Quantum free energy of a sextic oscillator at T = 1

With ħ and Boltzmann's constant 1, H = p²/2 + V on the whole line, and V = (1/4)x⁶. Bound F = −T ln Z, where Z = tr e^(−H/T).

Bounds are rounded outwards (lower ones down, upper ones up), and the gaps between them come from the printed numbers, unless stated otherwise.

Take a Gaussian state centred at 0 with variances 2/5 in x and 5/4 in p. By Wick, ⟨x⁶⟩ = 24/25, so ⟨H⟩ = 5/8 + 6/25 = 173/200. The variances' product is (n + ½)² = 1/2, and that Bose occupation n gives the entropy S = (n + 1)ln(n + 1) − n ln n ≈ 0.5533. Any state has ⟨H⟩ − TS ≥ F (Gibbs–Bogoliubov), so F ≤ 0.3117.

Oscillator states |n⟩ of frequency 7/4 have ⟨H⟩ ≈ 0.116618n³ + 0.174927n² + 1.10824n + 0.524964, whose lowest values are 0.525, 1.925, 4.374, 8.573, 15.220. By Peierls's inequality their Boltzmann factors sum to at most Z, so all those with n ≤ 39 together give F ≤ 0.2874.

From below, V = (25/48)x² − 125/432 + P with P = ((1/4)x² + 5/12)(x² − 5/6)² ≥ 0. Dropping P lowers every level, and leaves a harmonic well with floor −125/432 and ω² = 25/24. The floor plus T ln(2 sinh(ω/2T)), about −0.2894 + 0.0634, gives F ≥ −0.2260.

Golden–Thompson, tr e^(A+B) ≤ tr e^A e^B, puts F above its classical value: Z ≤ √(T/2π) ∫e^(−V/T). The first factor is 0.39894, and interval arithmetic puts the integral at most 2.3378, so F ≥ 0.0697. Keeping ω²x²/2 with the kinetic energy, for ω = 3/2, Mehler's kernel gives Z ≤ √(ω/(2π sinh(ω/T))) ∫exp((κx² − V)/T) with κ = ω²/2 − Tω tanh(ω/2T) ≈ 0.1723. The first factor is 0.33484, and with κ unrounded the integral is at most 2.56043, so F ≥ 0.1539.

Jensen's inequality for paths about their centroid (Feynman–Hibbs) smears V with variance 1/(12T) = 1/12 into (1/4)x⁶ + (5/16)x⁴ + (5/64)x² + 5/2304. The same formula then bounds Z from below, with an integral of at least 1.9841, so F ≤ 0.2338. Binding paths to their centroid with frequency ω = 2 (Feynman–Kleinert) cuts the variance to v = (T/ω²)(u coth u − 1) ≈ 0.0782588, where u = ω/2T, and adds T ln(sinh u/u) − ω²v/2 ≈ 0.004922. The potential is then about 0.25x⁶ + 0.2935x⁴ + 0.06890x² + 0.006719. Unrounded, it gives an integral of at least 1.99488, so F ≤ 0.2284.

Another split, picked for its gap in a larger basis, is V = (75/16)x² − 125/16 + P with P = ((1/4)x² + 5/4)(x² − 5/2)². Now keep P, and let Π project on the harmonic well's lowest states. The levels of ΠHΠ bound F from above. Replacing P by the smaller PΠ(ΠPΠ)⁻¹ΠP (Bazley–Fox) bounds it from below, and changes only finitely many harmonic levels, so the rest sum exactly. Gaps are relative to the estimated mean energy above V's minimum, Δ ≈ 0.857.
states | F ≥ | F ≤ | gap/Δ | time
2 | −0.941 | 0.603 | 180% | <0.01 s
4 | 0.197 | 0.260 | 7.4% | <0.01 s
6 | 0.2171 | 0.2231 | 0.70% | <0.01 s
8 | 0.2186 | 0.2205 | 0.22% | <0.01 s
12 | 0.218961 | 0.219027 | 0.0077% | <0.01 s
16 | 0.2189703 | 0.2189731 | 0.00033% | <0.01 s
24 | 0.2189710 | 0.2189711 | 1.2×10⁻⁵% | <0.01 s
With 8 states the first levels lie in [0.4811, 0.4821], [1.824, 1.826], [3.80, 3.84], [6.27, 6.32], [9.03, 9.35]. With the first split, 12 states would leave an unrounded gap of 1.3% of Δ. That split's harmonic bound beats the first row's lower bound.

These are the bounds on F over a range of temperatures, with each simple method's parameters chosen anew.
T | harmonic: F ≥ | classical: F ≥ | Mehler: F ≥ | 24 states | Gaussian: F ≤ | Peierls: F ≤ | Hibbs: F ≤ | Kleinert: F ≤
4 | −4.765 | −3.418 | −3.368 | [−3.319, −3.318] | −2.869 | −3.089 | −3.316 | −3.317
2 | −1.436 | −0.785 | −0.723 | [−0.663, −0.662] | −0.453 | −0.538 | −0.656 | −0.658
1 | −0.226 | 0.069 | 0.153 | [0.218, 0.219] | 0.312 | 0.288 | 0.234 | 0.229
1/2 | 0.161 | 0.265 | 0.372 | [0.447, 0.448] | 0.492 | 0.491 | 0.488 | 0.467
1/4 | 0.250 | 0.248 | 0.390 | [0.480, 0.481] | 0.514 | 0.514 | 0.626 | 0.509